Free energy of the Ising ferromagnet on the fluorite net

The infinite fluorite net has sites A, B and C in each cell (x,y,z). The bonds are A–B, A–B(−1,0,0), A–B(0,−1,0), A–B(0,0,−1), B–C, B–C(−1,0,0), B–C(0,−1,0), B–C(0,0,−1) and their translates, where a bare letter means cell 0. Each site has a spin + or −, and δᵢⱼ is 1 for equal spins and 0 otherwise. The Boltzmann weight has a factor (3/2)^δᵢⱼ for each bond. Up to a shift of the energy's zero, that is H = −ΣJσᵢσⱼ with βJ = 0.203. Z sums these weights on a box of N sites with free boundaries. Bound p = lim (ln Z)/N, which is −βf per site.

Bounds are rounded outwards (lower ones down, upper ones up), and the gaps between them come from the printed numbers.

Give the states +, − independent probabilities (3/4, 1/4) on A and C; (5/6, 1/6) on B. By Gibbs–Bogoliubov, p is at least any state's entropy plus its mean log weight, here 0.5251 + (16/9) ln(3/2), so p ≥ 1.2459.

Order the sites by z, then y, then x, then letter, and write the weight as a product of one factor W per site, which depends on that site and on a few earlier ones, its shield. Summing over the last site turns its W into a number R(shield), and so on backwards, so each site multiplies Z by between min R and max R. Moving a positive factor from some sites in one W to their translates in another leaves p unchanged, and can make R more even. Each site is numbered 0, and its shield 1, 2, … is the first k of its list, but always includes those before the semicolon, with which it interacts.
A: B(−1,0,0), B(0,−1,0), B(0,0,−1); C(−1,0,0), C(0,−1,0), C(0,0,−1), B(1,−1,0), B(0,1,−1), B(1,0,−1), C(1,−1,0), C(0,1,−1), C(1,0,−1)
B: A, C(−1,0,0), C(0,−1,0), C(0,0,−1); B(1,−1,0), B(0,1,−1), B(1,0,−1), C(1,−1,0), C(0,1,−1), C(1,0,−1), C(−1,1,−1), B(1,1,−1)
C: B; C(1,−1,0), C(0,1,−1), C(1,0,−1), B(1,1,−1), B(2,−1,0), B(0,2,−1), B(1,−1,0), B(0,1,−1), B(2,0,−1), B(1,0,−1), C(−1,0,0)
Shield states are listed up to reversing all spins.

With nothing moved, only the sites that interact with site 0 matter.
A: W = (3/2)^(δ₀₁ + δ₀₂ + δ₀₃), so R(+++) = 27/8 + 1 = 35/8, R(++−) = R(+−+) = R(+−−) = 9/4 + 3/2 = 15/4.
B: W = (3/2)^(δ₀₁ + δ₀₂ + δ₀₃ + δ₀₄), so R(++++) = 81/16 + 1 = 97/16, R(++−−) = R(+−+−) = R(+−−+) = 2×9/4 = 9/2, and otherwise R = 39/8.
C: W = (3/2)^δ₀₁, and R = 3/2 + 1 = 5/2 always.
Hence 15/4 × 9/2 × 5/2 ≤ e^(3p) ≤ 35/8 × 97/16 × 5/2, and 1.247 ≤ p ≤ 1.399.

At k = 3, move factors from 2,3 of B to 0,2 of C and 3,4 of B to 0,3 of C.
A: W = (3/2)^(δ₀₁ + δ₀₂ + δ₀₃), so R(+++) = 27/8 + 1 = 35/8, R(++−) = R(+−+) = R(+−−) = 9/4 + 3/2 = 15/4.
B: W = (3/2)^(δ₀₁ + δ₀₂ + δ₀₃ + δ₀₄) · (8/9)^(δ₂₃ + δ₃₄), so R(++++) = 4 + 64/81 = 388/81, R(+++−) = R(+−++) = 3 + 4/3 = 13/3, R(++−+) = 27/8 + 3/2 = 39/8, R(++−−) = R(+−−+) = 2×2 = 4, R(+−+−) = 2×9/4 = 9/2, R(+−−−) = 32/27 + 8/3 = 104/27.
C: W = (3/2)^δ₀₁ · (9/8)^(δ₀₂ + δ₀₃), so R(+++) = 243/128 + 1 = 371/128, R(++−) = R(+−+) = 27/16 + 9/8 = 45/16, R(+−−) = 3/2 + 81/64 = 177/64.
Hence 15/4 × 104/27 × 177/64 ≤ e^(3p) ≤ 35/8 × 39/8 × 371/128, and 1.229 ≤ p ≤ 1.375.

At k = 5, move factors from 1,2 of B to 0,4 of A; 1,3 of B to 0,5 of A; 2,3 of B to 0,2 of C; 2,4 of B to 0,4 of C and 3,4 of B to 0,3 of C.
A: W = (3/2)^(δ₀₁ + δ₀₂ + δ₀₃) · (13/12)^(δ₀₄ + δ₀₅), so R(+++++) = 507/128 + 1 = 635/128, R(++++−) = R(+++−+) = 117/32 + 13/12 = 455/96, R(+++−−) = 27/8 + 169/144 = 655/144, R(++−++) = R(+−+++) = R(+−−−−) = 169/64 + 3/2 = 265/64, R(++−−−) = R(+−+−−) = R(+−−++) = 9/4 + 169/96 = 385/96, and otherwise R = 65/16.
B: W = (3/2)^(δ₀₁ + δ₀₂ + δ₀₃ + δ₀₄) · (12/13)^(δ₁₂ + δ₁₃ + δ₂₄ + δ₃₄) · (11/12)^δ₂₃, so R(+++++) = R(++++−) = 3.369 + 0.666 = 4.035, R(++−++) = R(++−+−) = R(+−+++) = R(+−++−) = 2.876 + 1.278 = 4.154, R(++−−+) = R(++−−−) = R(+−+−+) = R(+−+−−) = 2×1.917 = 3.834, R(+−−++) = R(+−−+−) = 2×2.0625 = 4.125, and otherwise R = 3.808.
C: W = (3/2)^δ₀₁ · (12/11)^δ₀₂ · (13/12)^(δ₀₃ + δ₀₄), so R(+++++) = R(++++−) = 1.920 + 1 = 2.920, R(++−−+) = R(++−−−) = 1.636 + 1.174 = 2.810, R(+−+++) = R(+−++−) = 1.760 + 1.091 = 2.851, R(+−+−+) = R(+−+−−) = R(+−−++) = R(+−−+−) = 1.625 + 1.182 = 2.807, R(+−−−+) = R(+−−−−) = 1.500 + 1.280 = 2.780, and otherwise R = 2.856.
Hence, rounding outwards, 385/96 × 3.807 × 2.780 ≤ e^(3p) ≤ 635/128 × 4.154 × 2.921, and 1.249 ≤ p ≤ 1.366.

Next, arbitrary moved factors are optimized for each side separately, the lower one by a local search. The upper bound is then the Markov entropy decomposition, which replaces the entropy per site by that of a site given its shield. Gaps are relative to Δ = p − 1.2338, the gain over uniformly random states, which is 0.0597 at the midpoint of the best bounds.
k | shield states | p ≥ | p ≤ | gap/Δ | time
1 | 13 | 1.254 | 1.399 | 243% | 0.1 s
2 | 14 | 1.255 | 1.371 | 194% | 0.2 s
3 | 16 | 1.257 | 1.371 | 191% | 0.2 s
4 | 24 | 1.261 | 1.350 | 149% | 0.2 s
6 | 96 | 1.270 | 1.326 | 94% | 0.3 s
8 | 384 | 1.277 | 1.312 | 59% | 0.7 s
10 | 1,536 | 1.282 | 1.306 | 40% | 4 s
12 | 6,144 | 1.285 | 1.302 | 28% | 41 s

The Bethe approximation, 1.2882, is not excluded by the bounds. At k = 8, the upper bound is 1.399 with nothing moved, no better with one-site factors, 1.313 with pairs, no better with triples and 1.312 with four-site factors, as with all factors.

The local distribution that attains the k = 12 upper bound has, uncertified, ⟨δᵢⱼ⟩ = 0.655, against 0.667 in the product state. With the weight (3/2)^(δᵢⱼ) changed to w^(δᵢⱼ), the bounds on p are these.
w | product state ≥ | k = 8 ≥ | k = 8 ≤
8/7 | 0.871 | 0.8766 | 0.8778
5/4 | 0.990 | 1.0052 | 1.0104
4/3 | 1.076 | 1.100 | 1.112
3/2 | 1.245 | 1.277 | 1.312
5/3 | 1.458 | 1.473 | 1.511
2 | 1.891 | 1.893 | 1.910
3 | 2.937 | 2.93791 | 2.93850